The ground-state spin of spins 2 on a polyhedron of 8 triangles and 8 quadrilaterals

All 14 sites have spin s = 2. H = Σ J Sᵢ·Sⱼ over 28 bonds:
J = 1 on the path 1–2–…–14, 1–3, 1–5, 1–9, 2–4, 2–8, 3–5, 4–7, 6–9, 6–11, 7–12, 8–14, 10–13, 10–14, 11–13, 12–14
Without diagonalizing, which total spin from 0 to 28 has the least energy E(S)? M is the total Sᶻ.

Bounds are rounded outwards (lower ones down, upper ones up). Differences and the percentage come from the printed bounds.

Lieb–Mattis fails on the loop 1–2–3–1, with its 3 antiferromagnetic bonds. A best collinear state turns 2, 5, 7, 9, 11, 14 down and frustrates 1–3, 3–4, 10–13, 12–13, for an energy −112 + 2×16 = −80 and |M| = 4. Others tie with it at |M| = 0. A matrix-product state certifies E(0) ≤ −94.488. Any sector with a lower bound above that is out.

Split H − 4M into solvable pieces and their symmetry images, whose minima add up to a lower bound. S(A) sums the spins on the sites A, and a ⊗ b → c gives the sizes of two spins and of their sum. M′ is a piece's own M:
  0.25 S(1,2,3)² − M′ is least at spin 1: 0.25×2 − 1×1 = −0.5 [8 images]
  0.5 S(1,6)·S(5,9) − M′ is least at 4 ⊗ 4 → 1: 0.5×(−19) − 1×1 = −10.5 [8 images]
Bonds in several pieces get their full J: 2×0.5 = 1 on 1–2, 1–3, 1–9, 6–7 (and bonds equivalent by symmetry). The pieces' fields total 4×1 = 4 on every site. Subtract the squares' s(s+1) terms, 36. The sum is −8×0.5 − 8×10.5 − 36 = −124, so at M = S, E(S) ≥ −124 + 4S. That reaches −94.488 at S ≈ 7.38, and excludes S ≥ 8.

A moment bound minimizes ⟨H⟩ requiring only ⟨O†O⟩ ≥ 0 for spin polynomials O of a given degree (at degree 3, scalars and vectors on connected sites), and that S² acts as S(S+1) in the moments used. Optimality adds two facts about a sector's lowest state: ⟨[H, Sᵢ·Sⱼ×Sₖ]⟩ = 0, and ⟨[O, [H, O]]⟩ ≥ 0 for O = Σ c Sᵢ·Sⱼ. Certified bounds on E(S) (costs are for S = 0), with a dash where one wasn't run:
S | multiplets | degree 1 (14 moments, <0.1 s) ≥ | degree 2 (384, 0.5 s) ≥ | + optimality (384, 0.7 s) ≥ | + degree 3 (2323, 10 s) ≥ | trial ≤
0 | 7,687,615 | −124.791 | −94.816 | −94.754 | −94.530 | −94.488
1 | 2.2×10⁷ | −125.133 | −94.912 | −94.840 | −94.547 | −94.391
2 | 3.5×10⁷ | −124.844 | −94.515 | −94.436 | – | −93.917
3 | 4.4×10⁷ | −123.996 | −93.555 | – | – | –
4 | 5.0×10⁷ | −122.601 | −92.014 | – | – | –
5 | 5.1×10⁷ | −120.663 | −89.837 | – | – | –
6 | 5.0×10⁷ | −118.185 | −87.105 | – | – | –
7 | 4.5×10⁷ | −115.167 | −83.823 | – | – | –
The spins not listed are already excluded.

Degree 1 removes none; degree 2 removes S = 3 to 7; optimality removes S = 2; degree 3 removes none. E(0) is enclosed to 0.042 (0.044% of 94.488). The bounds don't decide between S = 0 and 1. The trial energy for S = 1 is 0.097 above that for 0, and E(1) is enclosed to 0.156.

Uncertified, symmetrized ⟨Sᵢ·Sⱼ⟩ at S = 0 in the last relaxation (trial state in brackets), for one bond of each symmetry class: −3.95 (−3.92) on 1–2, −1.40 (−1.43) on 1–3, −4.29 (−4.28) on 1–9, −4.36 (−4.36) on 6–7.